Four estimates tested against bounds for the Bose–Hubbard model on a graph of eight sites and 14 bonds

The bonds ⟨ij⟩ are 1–2, 1–3, 1–4, 2–5, 2–6, 3–4, 3–5, 3–7, 4–6, 4–8, 5–6, 5–7, 6–8, 7–8. N bosons have H = −Σ t(bᵢ†bⱼ + bⱼ†bᵢ) + Σ U nᵢ(nᵢ − 1)/2. On which side of the lowest eigenvalue E₀ do the usual estimates from three moments of a state φ fall?
  (a) N = 2; t = 1; U = 8; φ is built from a configuration of lowest energy
  (b) N = 2; t = 1; U = 20; φ is built from a configuration of lowest energy

Bounds are rounded outwards (lower ones down, upper ones up), while estimates and Ritz values are rounded to the nearest. Percentages come from the rounded numbers as printed.

(a) Use the symmetric wavefunction ψ of the N positions, labelled by the sites' occupations. A hop from a site with n bosons then carries a factor n. No off-diagonal element is positive, so by Perron–Frobenius some ground state is nonnegative and has every symmetry. Up to the site permutations (1 7 2 8)(3 5 6 4) and (1 2)(3 5)(4 6), the amplitudes (with their weights) are ψ₁ on 20000000 (4), ψ₂ on 11000000 (4), ψ₃ on 10100000 (16), ψ₄ on 10001000 (16), ψ₅ on 10000010 (8), ψ₆ on 00200000 (4), ψ₇ on 00110000 (8), ψ₈ on 00100100 (4). The weight w counts the configurations that share an amplitude, times N!/Π nᵢ!. H is symmetric for the squared norm Σ wψ², and ⟨H⟩ = Σ wψ(Hψ)/Σ wψ². On the amplitudes, H acts as
  (Hψ)₁ = 8ψ₁ − 2ψ₂ − 4ψ₃
  (Hψ)₂ = −2ψ₁ − 4ψ₄
  (Hψ)₃ = −ψ₁ − ψ₃ − 2ψ₄ − ψ₅ − ψ₆ − ψ₇
  (Hψ)₄ = −ψ₂ − 2ψ₃ − ψ₄ − ψ₅ − ψ₇ − ψ₈
  (Hψ)₅ = −2ψ₃ − 2ψ₄ − 2ψ₅
  (Hψ)₆ = −4ψ₃ + 8ψ₆ − 4ψ₇
  (Hψ)₇ = −2ψ₃ − 2ψ₄ − 2ψ₆ − 2ψ₈
  (Hψ)₈ = −4ψ₄ − 4ψ₇

φ = (0, 1, 0, 0, 0, 0, 0, 0) has Hφ = (−2, 0, 0, −1, 0, 0, 0, 0) and H²φ = (−16, 8, 4, 1, 2, 0, 2, 4). Its means of H, H² and H³ are 0/4, 32/4, 112/4, so its energy is η = 0, with variance σ² = 8 and third central moment κ = 28. In the span of φ and Hφ, the Ritz values are η + y ± √(y² + σ²) with y = κ/(2σ²), here 7/4 ± √(49/16 + 8) ≈ −1.576, 5.076, and φ's squared overlap with the lower state is p = [1 + y/√(y² + σ²)]/2 ≈ 0.763.

For any positive ψ, the lowest level is a weighted average of the entry-by-entry ratios Hψ/ψ, as the overlap of ψ with that nonnegative ground state shows. So the least ratio is a lower bound (Barta), while ⟨H⟩ is an upper bound. ψ = (12, 25, 30, 35, 28, 19, 39, 45) gives Hψ = (−74, −164, −198, −232, −186, −124, −258, −296), with ratios of about −6.17, −6.56, −6.6, −6.63, −6.64, −6.53, −6.62, −6.58. The least gives E₀ ≥ −93/14 ≥ −6.6429, and ⟨H⟩ = (−3552 − 16400 − 95040 − 129920 − 41664 − 9424 − 80496 − 53280)/(576 + 2500 + 14400 + 19600 + 6272 + 1444 + 12168 + 8100) ≤ −6.6058.

Hence −6.6429 ≤ E₀ ≤ −6.6058, a gap of 0.56% of the trial energy's depth below the best unsymmetrized configuration (at 0). Numerically (uncertified) E₀ ≈ −6.6061, so the lower bound has over 99% of the slack.

Set against that enclosure, the estimates from φ (with the Ritz values and p unrounded) are
  Weinstein, η − σ: −2.828, above E₀
  Temple, η − σ²/(β − η) with the upper Ritz value for β: −1.576, above E₀
  Davidson, which multiplies the lower Ritz value's gain on η by 2 − p: −1.949, above E₀
  connected moments, η − σ⁴/κ: −2.286, above E₀
Temple's formula has returned the lower Ritz value, an upper bound: it needs a β that is at most the second level. Weinstein's interval η ± σ always holds some level, but here not the lowest.

(b) Now
  (Hψ)₁ = 20ψ₁ − 2ψ₂ − 4ψ₃
  (Hψ)₂ = −2ψ₁ − 4ψ₄
  (Hψ)₃ = −ψ₁ − ψ₃ − 2ψ₄ − ψ₅ − ψ₆ − ψ₇
  (Hψ)₄ = −ψ₂ − 2ψ₃ − ψ₄ − ψ₅ − ψ₇ − ψ₈
  (Hψ)₅ = −2ψ₃ − 2ψ₄ − 2ψ₅
  (Hψ)₆ = −4ψ₃ + 20ψ₆ − 4ψ₇
  (Hψ)₇ = −2ψ₃ − 2ψ₄ − 2ψ₆ − 2ψ₈
  (Hψ)₈ = −4ψ₄ − 4ψ₇

φ = (0, 1, 0, 0, 0, 0, 0, 0) has Hφ = (−2, 0, 0, −1, 0, 0, 0, 0) and H²φ = (−40, 8, 4, 1, 2, 0, 2, 4). Its means of H, H² and H³ are 0/4, 32/4, 304/4, so η = 0, with σ² = 8 and κ = 76. The Ritz values are 19/4 ± √(361/16 + 8) ≈ −0.778, 10.278, and p ≈ 0.930.

ψ = (7, 27, 32, 40, 33, 12, 42, 51) gives Hψ = (−42, −174, −206, −257, −210, −56, −270, −328), with ratios of about −6, −6.44, −6.44, −6.425, −6.36, −4.67, −6.43, −6.43. The least gives E₀ ≥ −58/9 ≥ −6.4445, and ⟨H⟩ = (−1176 − 18792 − 105472 − 164480 − 55440 − 2688 − 90720 − 66912)/(196 + 2916 + 16384 + 25600 + 8712 + 576 + 14112 + 10404) = −8428/1315 ≤ −6.4091.

Hence −6.4445 ≤ E₀ ≤ −6.4091, a gap of 0.55% of the trial energy's depth below the best unsymmetrized configuration (at 0). Numerically E₀ ≈ −6.4101, so the lower bound has 97% of the slack.

Set against that enclosure, the estimates from φ (with the Ritz values and p unrounded) are
  Weinstein: −2.828, above E₀
  Temple: −0.778, above E₀
  Davidson: −0.833, above E₀
  connected moments: −0.842, above E₀